Temple and Schur bounds for V₅ as a 5-site fragment of the triangular lattice

Sites 1, 3, 4 are V⁴⁺ (s = 1/2); sites 2, 5 are V³⁺ (s = 1). H = Σ J Sᵢ·Sⱼ over 6 bonds (model values, cm⁻¹):
J = 100 on 3–4
J = 80 on 1–2
J = 60 on 2–3, 2–4, 3–5, 4–5
Bound E(S), the lowest energy of total spin S, and find the ground state's spin.

Bounds are rounded outwards (lower ones down, upper ones up), and the squared elements w and the terms of Schur's sum are rounded up. Errors and differences come from the printed numbers.

With S(…) summing spins, H is H₀ = 80 S₁·S₂ + 100 S₃·S₄ + 60 S(1,2,5)·S(3,4) plus V = −60 S₁·S₃ − 60 S₁·S₄. If S(1,2), S(1,2,5) and S(3,4) have spins a, b and c, H₀ has Kambe's levels ε = 40 a(a+1) − 30 b(b+1) + 20 c(c+1) + 30 S(S+1) − 185. Piece by piece,
  −60 S₁·S₃ ≥ −60×(1/2)×(1/2) = −15
  −60 S₁·S₄ ≥ −60×(1/2)×(1/2) = −15
So V ≥ −15 − 15 = −30.

By Weyl, a sector's nth level is at least its nth ε − 30; ρ is this bound for n = 2. Its first Kambe state has ⟨H⟩ = η ≥ E, where each bond of V adds J × projection factors × the dot product of the groups it joins. V's squared elements w to other states follow from 6j symbols, and only nonzero ones are listed. Temple gives E ≥ η − Σw/(ρ − η) if η < ρ. The Schur complement gives E ≥ L if L < ρ and Σ w/(ε − 30 − L) ≤ η − L.

S = 1/2, 6 multiplets: (a, b, c) = (1/2, 3/2, 1) at ε = −205, (1/2, 1/2, 0) at −155, (1/2, 1/2, 1) at −115, (3/2, 3/2, 1) at −85, …
  η = −205 − 60×(−1/9)×(1/2)×(−5/2) − 60×(−1/9)×(1/2)×(−5/2) = −665/3, between −221.6667 and −221.6666, and ρ = −185.
  To (1/2, 1/2, 1) at −115: w = (−60 − 60)²×1/162 < 88.889
  To (3/2, 3/2, 1) at −85: w = (−60 − 60)²×5/81 < 888.89
  To (3/2, 1/2, 1) at 5: w = (−60 − 60)²×1/324 < 44.445
  Temple: E ≥ −221.6667 − 1022.224/36.6666 ≥ −249.55, worse than Weyl's −235.
  Schur: L = −230.61 works, as 88.889/85.61 + 888.89/115.61 + 44.445/205.61 ≤ 1.0384 + 7.6887 + 0.2162 = 8.9433 ≤ 8.9433.

S = 3/2, 7 multiplets: (a, b, c) = (1/2, 3/2, 0) at ε = −155, (3/2, 5/2, 1) at −145, (1/2, 3/2, 1) at −115, (3/2, 3/2, 0) at −35, …
  η = −155 + 0 + 0 = −155, and ρ = −175.
  Every w vanishes, so η is a level, but only E ≥ ρ follows.

Diagonalization certifies −227.093 ≤ E(1/2) ≤ −227.092. Errors from that upper end, relative to η − E ≈ −221.6666 + 227.092 = 5.4254, with Schur and Ritz keeping the lowest Kambe states exactly:
  Weyl: ≥ −235 (146%)
  Temple: ≥ −249.55 (414%)
  1 to 2 states: ≥ −230.61 (65%), ≤ −221.6666 (100%)
  3 states: ≥ −229.87 (51%), ≤ −222.44 (86%)
  5 states: ≥ −227.143 (0.94%), ≤ −226.94 (2.8%)
Second-order perturbation theory, −221.6666 − 88.889/90 − 888.89/120 − 44.445/210 ≈ −230.27, is too low by 59% of η − E.

For other spins Weyl gives E(5/2) ≥ −65 from (3/2, 5/2, 0), E(7/2) ≥ 185 from (3/2, 5/2, 1). So S = 1/2 is lowest, by between −175 + 227.092 = 52.092 and −155 + 227.093 = 72.093 cm⁻¹.